The order of the low levels of CH₂⁶⁺ (line, R = 1 bohr)

Two electrons move in the continuum around fixed nuclei: H(1), C and H(2) lie on a line in that order, with spacing R, where R = 1. In atomic units Ĥ = h₁ + h₂ + 1/r₁₂, with h = −∇²/2 − 1/r_H(1) − 6/r_C − 1/r_H(2). Energies omit the nuclear repulsion, 2·6/1 + 1/2 = 12.5. The point group is D∞h, of whose rotations about the z axis only multiples of 45° are used to sort the states. Levels are numbered 1¹Σg⁺, 2¹Σg⁺, … in each sector. How much of their order can be proved?

Bounds are rounded outwards (lower ones down, upper ones up). Gaps come from the printed numbers.

The states of h below −1.65 are counted by the eigenvalues above 1 of its Birman–Schwinger kernel. Expanding that in 1950 Sturmians, with a bound on the rest, shows that eigenvalue number 31 is at most 0.914, so there are only 30: 6×σg + 4×σu + 4×πu + 2×πg + 2×δg + δu + φu. Gaussian orbitals |i⟩ approximate those, and 2×πu + 3×σg + 2×σu + πg + δg more allow for correlation. Bounds on their residuals prove h ≥ Σ eᵢ|i⟩⟨i| − 1.65(1 − P), where P projects on all 43. These are the main ones used below, with their radius about the centre of charge, their mean inverse distance from each kind of centre (which shows where they sit) and their e:

orbital | √⟨r²⟩ | ⟨1/r_H(1)⟩ | ⟨1/r_C⟩ | e
1σg | 0.289 | 1.00 | 6.00 | −20.002
1σu | 0.876 | 1.24 | 1.51 | −6.873
2σg | 1.02 | 1.06 | 1.57 | −6.438
1πu | 0.856 | 0.87 | 1.58 | −6.214
3σg | 1.4 | 1.03 | 0.91 | −3.840
1πg | 1.5 | 0.77 | 0.81 | −3.418
2σu | 1.8 | 0.77 | 0.87 | −3.343
1δg | 1.6 | 0.62 | 0.78 | −3.181
4σg | 2.1 | 0.58 | 0.78 | −3.077
2πu | 1.9 | 0.57 | 0.78 | −3.068

Without repulsion a configuration has its bare energy, the sum of its e. A state with an electron outside P is only known to lie above −20.002 − 1.65 = −21.652, a ceiling on every bound from these orbitals. Bazley's projection restores part of the repulsion: by Cauchy–Schwarz, 1/r₁₂ is at least the operator that is (Q r₁₂ Q)⁻¹ on a set Q of configurations and 0 elsewhere, so that replacement lowers every level. Here Q holds all 1849 products, and the true Ĥ in the same space gives upper bounds (29 s). Each gap is relative to the level's distance below the one-electron ion at −20.001.

level | leading configuration (uncertified) | its bare energy | lower | upper | gap
1¹Σg⁺ | (1σg)² 99% | −20.002 − 20.002 = −40.004 | −36.691 | −36.396 | 1.8%
1³Σu⁺ | 1σg 1σu 98% | −20.002 − 6.873 = −26.875 | −25.580 | −25.559 | 0.38%
1¹Σu⁺ | 1σg 1σu 97% | −20.002 − 6.873 = −26.875 | −25.463 | −25.414 | 0.91%
1³Σg⁺ | 1σg 2σg 99% | −20.002 − 6.438 = −26.440 | −25.316 | −25.303 | 0.25%
2¹Σg⁺ | 1σg 2σg 96% | −20.002 − 6.438 = −26.440 | −25.131 | −25.066 | 1.3%
1³Πu | 1σg 1πu 98% | −20.002 − 6.214 = −26.216 | −24.882 | −24.865 | 0.35%
1¹Πu | 1σg 1πu 96% | −20.002 − 6.214 = −26.216 | −24.751 | −24.708 | 0.91%
2³Σg⁺ | 1σg 3σg 98% | −20.002 − 3.840 = −23.842 | −23.012 | −22.992 | 0.67%
3¹Σg⁺ | 1σg 3σg 97% | −20.002 − 3.840 = −23.842 | −23.002 | −22.977 | 0.84%
1³Πg | 1σg 1πg 97% | −20.002 − 3.418 = −23.420 | −22.668 | −22.648 | 0.76%
1¹Πg | 1σg 1πg 97% | −20.002 − 3.418 = −23.420 | −22.666 | −22.645 | 0.79%
2³Σu⁺ | 1σg 2σu 94% | −20.002 − 3.343 = −23.345 | −22.608 | −22.578 | 1.2%
2¹Σu⁺ | 1σg 2σu 90% | −20.002 − 3.343 = −23.345 | −22.558 | −22.508 | 2.0%
3³Σg⁺ | 1σg 4σg 96% | −20.002 − 3.077 = −23.079 | −22.470 | −22.454 | 0.65%
1³Δg | 1σg 1δg 97% | −20.002 − 3.181 = −23.183 | −22.466 | −22.446 | 0.82%
1¹Δg | 1σg 1δg 96% | −20.002 − 3.181 = −23.183 | −22.464 | −22.443 | 0.86%
4¹Σg⁺ | 1σg 4σg 91% | −20.002 − 3.077 = −23.079 | −22.414 | −22.374 | 1.7%
2³Πu | 1σg 2πu 94% | −20.002 − 3.068 = −23.070 | −22.392 | −22.376 | 0.67%
2¹Πu | 1σg 2πu 91% | −20.002 − 3.068 = −23.070 | −22.348 | −22.320 | 1.2%

The same calculation puts every other level at −21.664 or above, so exactly 6·1 + 4·2 + 5·3 + 4·6 = 53 states lie lower, counting each level's spin and spatial degeneracy. The proved order is 1¹Σg⁺ < 1³Σu⁺ < 1¹Σu⁺ < 1³Σg⁺ < 2¹Σg⁺ < 1³Πu < 1¹Πu < {2³Σg⁺, 3¹Σg⁺} < {1³Πg, 1¹Πg} < 2³Σu⁺ < 2¹Σu⁺ < {3³Σg⁺, 1³Δg, 1¹Δg} < {4¹Σg⁺, 2³Πu} < 2¹Πu, with overlapping enclosures in braces.

Separate Temple–Lehmann bounds with correlated Gaussians narrow 1¹Σg⁺ to [−36.40803446, −36.40802749], 1³Σu⁺ to [−25.563234, −25.562971], 1¹Σu⁺ to [−25.421937, −25.421647] and 2¹Σg⁺ to [−25.07505, −25.07477].

Where one configuration makes up at least half of both a triplet and a singlet of the same symmetry, the best of these enclosures test Hund's rule. The means are those of the pure configuration in each spin:

configuration | levels | ⟨r₁₂⟩ | ⟨1/r₁₂⟩ | singlet − triplet | lower level
1σg 1σu | 1³Σu⁺, 1¹Σu⁺ | 0.874, 0.827 | 1.37, 1.57 | [0.141034, 0.141587] | triplet
1σg 2σg | 1³Σg⁺, 2¹Σg⁺ | 0.992, 0.976 | 1.17, 1.46 | [0.22795, 0.24123] | triplet
1σg 1πu | 1³Πu, 1¹Πu | 0.853, 0.803 | 1.41, 1.64 | [0.114, 0.174] | triplet
1σg 3σg | 2³Σg⁺, 3¹Σg⁺ | 1.32, 1.31 | 0.880, 0.903 | [−0.010, 0.035] | undecided
1σg 1πg | 1³Πg, 1¹Πg | 1.44, 1.44 | 0.806, 0.812 | [−0.018, 0.023] | undecided
1σg 2σu | 2³Σu⁺, 2¹Σu⁺ | 1.68, 1.67 | 0.798, 0.894 | [0.020, 0.100] | triplet
1σg 4σg | 3³Σg⁺, 4¹Σg⁺ | 1.97, 1.96 | 0.644, 0.731 | [0.040, 0.096] | triplet
1σg 1δg | 1³Δg, 1¹Δg | 1.51, 1.51 | 0.774, 0.779 | [−0.018, 0.023] | undecided
1σg 2πu | 2³Πu, 2¹Πu | 1.82, 1.81 | 0.722, 0.796 | [0.028, 0.072] | triplet